The ground-state spin of Ni₅Mn₃ as an 8-site fragment of the face-centred cubic lattice

Sites 1, 2, 3, 5, 8 are Ni²⁺ (s = 1); sites 4, 6, 7 are Mn²⁺ (s = 5/2). H = Σ J Sᵢ·Sⱼ over 10 bonds (model values, cm⁻¹):
J = 20 on 1–3, 1–5, 3–5, 3–8, 5–8
J = 3 on 4–6, 4–7, 6–7
J = 2 on 2–6, 5–7
Without diagonalizing, which total spin from 1/2 to 25/2 has the least energy E(S)? M is the total Sᶻ.

Bounds are rounded outwards (lower ones down, upper ones up) unless marked “about”. Differences and the percentage come from the printed bounds.

Lieb–Mattis fails on the loop 1–3–5–1, with its 3 antiferromagnetic bonds. A best collinear state turns 2, 3, 4, 5 down and frustrates 3–5, 6–7, for an energy −166.25 + 2×38.75 = −88.75 and |M| = 3/2. Others tie with it at |M| = 7/2.

S(A) sums the spins on the sites A, and a ⊗ b → c gives the sizes of two spins and of their sum. In a coupled state Sᵢ acts as gᵢS(A) (projection theorem), with g = 1 at first. Joining A to B adds the energy K times the product S(A)·S(B), where K = Σ J gᵢgⱼ over the bonds between them:
  Align S(1,8) to 2: g = 1/2.
  Align S(3,5) to 2: g = 1/2, inner bonds 20×1 = 20.
  S(1,8) with S(3,5), 2 ⊗ 2 → 0: product (0 − 6 − 6)/2 = −6, K = 4×20×(1/2)×(1/2) = 20, energy −120.
  S₄ with S₇, 5/2 ⊗ 5/2 → 2: product (6 − 8.75 − 8.75)/2 = −5.75, K = 3, energy −17.25; g scales by 1/2 and 1/2.
  S₂ with S(4,7), 1 ⊗ 2 → 3: product (12 − 2 − 6)/2 = 2, K = 0, energy 0; g scales by (2 + 2)/12 = 1/3 and 2/3.
  S(2,4,7) with S₆, 3 ⊗ 5/2 → 1/2: product (0.75 − 12 − 8.75)/2 = −10, K = 2×(1/3) + 2×3×(1/3) = 8/3, energy −80/3.
So min E ≤ 20 − 120 − 17.25 − 80/3 = −1727/12, with S = 1/2 carried by S(2,4,6,7). A matrix-product state certifies E(1/2) ≤ −144.99. Any sector with a lower bound above that is out.

Split H − 13M into solvable pieces, whose minima add up to a lower bound. M′ is a piece's own M:
  2 S₂·S₆ is least at 1 ⊗ 5/2 → 3/2: 2×(−3.5) = −7
  3 S₃·S(1,8) − 2M′ is least at 1 ⊗ 2 → 1: 3×(−3) − 2×1 = −11
  S₅·S(1,8) − 2M′ is least at 1 ⊗ 2 → 1: −3 − 2×1 = −5
  2 S₅·S(1,7,8) is least at 1 ⊗ 9/2 → 7/2: 2×(−5.5) = −11
  5 S(1,3,5)² − 2M′ is least at spin 0: 5×0 − 2×0 = 0; likewise S(3,5,8)²
  1.5 S(4,6,7)² − 13M′ is least at spin 7/2: 1.5×15.75 − 13×(7/2) = −21.875
  7 S(1,8)·S(3,5) − 7M′ is least at 2 ⊗ 2 → 0: 7×(−6) − 7×0 = −42
Bonds in several pieces get their full J: 10 + 7 + 3 = 20 on 1–3; 10 + 7 + 2 + 1 = 20 on 1–5; 2×10 = 20 on 3–5 (and bonds equivalent by symmetry). The pieces' fields total 7 + 3×2 = 13 on 1, 3, 5, 8; 0 on 2; 13 on 4, 6, 7. The field missing on single spins costs at most 13×1 = 13. Subtract the squares' s(s+1) terms, 99.375. The sum is −7 − 11 − 5 − 11 − 21.875 − 42 − 13 − 99.375 = −210.25, so at M = S, E(S) ≥ −210.25 + 13S. That reaches −144.99 at S ≈ 5.02, and excludes S ≥ 11/2.

A moment bound minimizes ⟨H⟩ requiring only ⟨O†O⟩ ≥ 0 for spin polynomials O of a given degree (at degree 3, scalars and vectors on connected sites), and that S² acts as S(S+1) in the moments used. Optimality adds two facts about a sector's lowest state: ⟨[H, Sᵢ·Sⱼ×Sₖ]⟩ = 0, and ⟨[O, [H, O]]⟩ ≥ 0 for O = Σ c Sᵢ·Sⱼ. Certified bounds on E(S) (costs are for S = 1/2), with a dash where one wasn't run:
S | multiplets | degree 1 (22 moments, <0.1 s) ≥ | degree 2 (296, 0.1 s) ≥ | + optimality (296, 0.3 s) ≥ | + degree 3 (843, 0.9 s) ≥ | trial ≤
1/2 | 405 | −175.71 | −145.19 | −145.15 | −145.01 | −144.99
3/2 | 735 | −175.76 | −144.02 | −143.97 | −143.79 | −143.77
5/2 | 933 | −173.00 | −139.80 | – | – | –
7/2 | 978 | −167.60 | −132.52 | – | – | –
9/2 | 889 | −159.36 | −120.87 | – | – | –
The spins not listed are already excluded.

Degree 1 removes none; degree 2 removes S = 3/2 to 9/2. E(1/2) is enclosed to 0.02 cm⁻¹ (0.014% of 144.99). So the ground state has S = 1/2, and not the collinear 3/2 or 7/2. The lowest level of another spin lies between −143.79 + 144.99 = 1.2 and −143.77 + 145.01 = 1.24 cm⁻¹ higher. In H − hM, no higher spin crosses before h = 1.2 cm⁻¹, about 1.3 T at g = 2 (0.9337 cm⁻¹ per tesla).

Uncertified, symmetrized ⟨Sᵢ·Sⱼ⟩ at S = 1/2 in the last relaxation (trial state in brackets), for one bond of each symmetry class: −1.50 (−1.50) on 1–3, −1.47 (−1.47) on 1–5, −3.21 (−3.21) on 2–6, 0.98 (0.98) on 3–5, −3.41 (−3.41) on 4–6, −5.71 (−5.71) on 4–7, −1.01 (−1.01) on 5–7, −3.36 (−3.36) on 6–7.